One electron on the bare nuclei of C₂H₄F₂O (SMILES OCC(F)F)

The 9 nuclei of C₂H₄F₂O are fixed by this idealized Z-matrix, in bohr and degrees:
O1
C2 O1 2.7
C3 C2 2.9 O1 112
F4 C3 2.55 C2 110 O1 −60
F5 C3 2.55 C2 109 O1 55
H6 O1 1.85 C2 107 C3 −35
H7 C2 2.05 O1 107 H6 85
H8 C2 2.05 O1 108 H6 −155
H9 C3 2.05 C2 112 O1 175
One nonrelativistic electron in ℝ³ has H = −½Δ − Σ Zᵢ/rᵢ in atomic units. We enclose the deepest levels of this ion, C₂H₄F₂O⁴¹⁺.

Bounds are rounded outwards (lower ones down, upper ones up). Percentages come from the printed numbers.

Near a nucleus Z, the other 8 attract by Φ + U₁ + U₂ + …, where the multipole Uₗ has the angular mean square (Mₗrˡ)²/(2l+1), so M₁ is the field. Its 1s level should be near e = −Z²/2 − Φ. Distances are shown rounded, but all sums use them unrounded.
O1: Φ = 6/2.7 + 6/4.64 + 9/5.38 + 9/5.26 + 1/1.85 + 1/3.84 + 1/3.86 + 1/6.42 ≈ 8.116, so e ≈ −40.116. The fields, 0.82 from C2, 0.33 from F5, 0.31 from F4, 0.29 from H6 and 4 more, combine to M₁ = 1.69; M₂ = 0.341 and M₃ = 0.159.
C2: Φ = 8/2.7 + 6/2.9 + 9/4.47 + 9/4.44 + 1/3.69 + 2×1/2.05 + 1/4.13 ≈ 10.561, so e ≈ −28.561. The fields, 1.1 from O1, 0.71 from C3, 0.46 from F5, 0.45 from F4 and 4 more, combine to M₁ = 1.47; M₂ = 0.283 and M₃ = 0.275.
C3: Φ = 8/4.64 + 6/2.9 + 2×9/2.55 + 1/4.61 + 1/4.07 + 1/4.06 + 1/2.05 ≈ 12.047, so e ≈ −30.047. The fields, 1.4 from F4, 1.4 from F5, 0.71 from C2, 0.37 from O1 and 4 more, combine to M₁ = 1.40; M₂ = 0.320 and M₃ = 0.433.
F4: Φ = 8/5.38 + 6/4.47 + 6/2.55 + 9/4.05 + 1/5.32 + 1/6.21 + 1/4.95 + 1/3.82 ≈ 8.216, so e ≈ −48.716. The fields, 0.92 from C3, 0.55 from F5, 0.30 from C2, 0.28 from O1 and 4 more, combine to M₁ = 1.92; M₂ = 0.474 and M₃ = 0.143.
F5: Φ = 8/5.26 + 6/4.44 + 6/2.55 + 9/4.05 + 1/4.31 + 1/4.99 + 1/6.18 + 1/3.74 ≈ 8.307, so e ≈ −48.807. The fields, 0.92 from C3, 0.55 from F4, 0.30 from C2, 0.29 from O1 and 4 more, combine to M₁ = 1.92; M₂ = 0.466 and M₃ = 0.142.

Cutting space into disjoint balls and their exterior, with Neumann conditions, lowers every level. For a nucleus alone in a ball of radius d, the slopes of hydrogen's regular s and p solutions at Zd give floors, in units of Z²: F (d = 1.1) has its first two levels above −0.501×81 and −0.142×81; O (d = 1) has its first two levels above −0.501×64 and −0.159×64; C (d = 0.8) has its first two levels above −0.509×36 and −0.193×36; H (d = 0.5) has no level under −3.056. In C3's ball the others attract by at most Σ Z/(distance − 0.8) ≈ 8/3.84 + 6/2.1 + 2×9/1.75 + 1/3.81 + 1/3.27 + 1/3.26 + 1/1.25, which rounds up to 16.9. The exterior's potential is harmonic, so it is lowest on some ball's surface. For each ball, here are that attraction, the floors under its first two levels, and the floor under the potential on its surface.
ball | others | first | second | surface
O1 | 11.5 | −43.6 | −21.7 | −19.5
C2 | 14.3 | −32.7 | −21.3 | −21.8
C3 | 16.9 | −35.3 | −23.9 | −24.4
F4 | 11.9 | −52.5 | −23.5 | −20.1
F5 | 12.1 | −52.7 | −23.7 | −20.3
H6 (the worst H) | 14.2 | −17.3 | – | −16.2
So at most 5 levels lie under ρ = −24.4, set by C3's surface, and the ground energy is at least −52.7, against −882 for the united atom.

With that count, Temple's lower bound lies about σ²/(−24.4 − e) under the energy of a trial function with variance σ². A plain 1s has σ² ≈ M₁²/Z² + 9M₂²/2Z⁴ + 45M₃²/Z⁶. The factor 1 + Σ Uₗ(1/(lZ²) + r/((l+1)Z)), over l ≤ L, cancels those multipoles and gains about 9M₁²/4Z⁴ + 15M₂²/2Z⁶ + 525M₃²/8Z⁸.
O1: σ² ≈ 1.69²/64 + 0.341²/910 + 0.159²/5825 ≈ 0.045, and with every remainder bounded it is at most 0.045, costing 0.045/15.7 = 0.0029. Polarizing gains 0.0016 + 3.3×10⁻⁶ + 9.9×10⁻⁸, and leaves σ² ≤ 0.00020, 2.5×10⁻⁵, 1.9×10⁻⁵ for L = 1, 2, 3.
C2: σ² ≈ 1.47²/36 + 0.283²/288 + 0.275²/1037 ≈ 0.060, and with every remainder bounded it is at most 0.061, costing 0.061/4.16 = 0.015. Polarizing gains 0.0038 + 1.3×10⁻⁵ + 3.0×10⁻⁶, and leaves σ² ≤ 0.00055, 0.00023, 0.00014 for L = 1, 2, 3.
C3: σ² ≈ 1.40²/36 + 0.320²/288 + 0.433²/1037 ≈ 0.055, and with every remainder bounded it is at most 0.056, costing 0.056/5.65 = 0.0099. Polarizing gains 0.0034 + 1.6×10⁻⁵ + 7.3×10⁻⁶, and leaves σ² ≤ 0.00059, 0.00036, 0.00014 for L = 1, 2, 3.
F4: σ² ≈ 1.92²/81 + 0.474²/1458 + 0.143²/11810 ≈ 0.046, and with every remainder bounded it is at most 0.046, costing 0.046/24.3 = 0.0019. Polarizing gains 0.0013 + 3.2×10⁻⁶ + 3.1×10⁻⁸, and leaves σ² ≤ 0.00023, 1.5×10⁻⁵, 1.3×10⁻⁵ for L = 1, 2, 3.
F5: σ² ≈ 1.92²/81 + 0.466²/1458 + 0.142²/11810 ≈ 0.046, and with every remainder bounded it is at most 0.046, costing 0.046/24.4 = 0.0019. Polarizing gains 0.0013 + 3.1×10⁻⁶ + 3.1×10⁻⁸, and leaves σ² ≤ 0.00022, 1.5×10⁻⁵, 1.3×10⁻⁵ for L = 1, 2, 3.

Lehmann's method treats the 5 functions together: if (H−λ)(H−ρ) is negative on the span of m of them, m levels lie between λ and ρ. Terms between sites are bounded by Cauchy–Schwarz. This and Ritz's upper bounds take 0.5 s of interval arithmetic. The table has each level's enclosure without polarization, its widths before rounding as L grows, and the best enclosure.
level | near | L=0 | widths at L=1, 2, 3 | best | width/Φ
1 | F5 | [−48.8085, −48.8066] | 9×10⁻⁶, 5×10⁻⁷, 4×10⁻⁷ | [−48.8078788, −48.8078783] | 6×10⁻⁶%
2 | F4 | [−48.7182, −48.7162] | 9×10⁻⁶, 5×10⁻⁷, 4×10⁻⁷ | [−48.7175646, −48.7175640] | 7×10⁻⁶%
3 | O1 | [−40.1191, −40.1162] | 1×10⁻⁵, 1×10⁻⁶, 1×10⁻⁶ | [−40.117784, −40.117782] | 2×10⁻⁵%
4 | C3 | [−30.0568, −30.0469] | 0.0001, 6×10⁻⁵, 2×10⁻⁵ | [−30.05033, −30.05030] | 0.0002%
5 | C2 | [−28.576, −28.560] | 0.0001, 5×10⁻⁵, 3×10⁻⁵ | [−28.56445, −28.56441] | 0.0004%

The F levels spread over at least 0.0903, from F5 up to F4. The C levels spread over at least 1.48, from C3 up to C2. To more digits C2's e is in [−28.5606600, −28.5606599], so level 5 lies between 0.00375 and 0.00380 below it. The balls' −52.7 was 8.0% too low.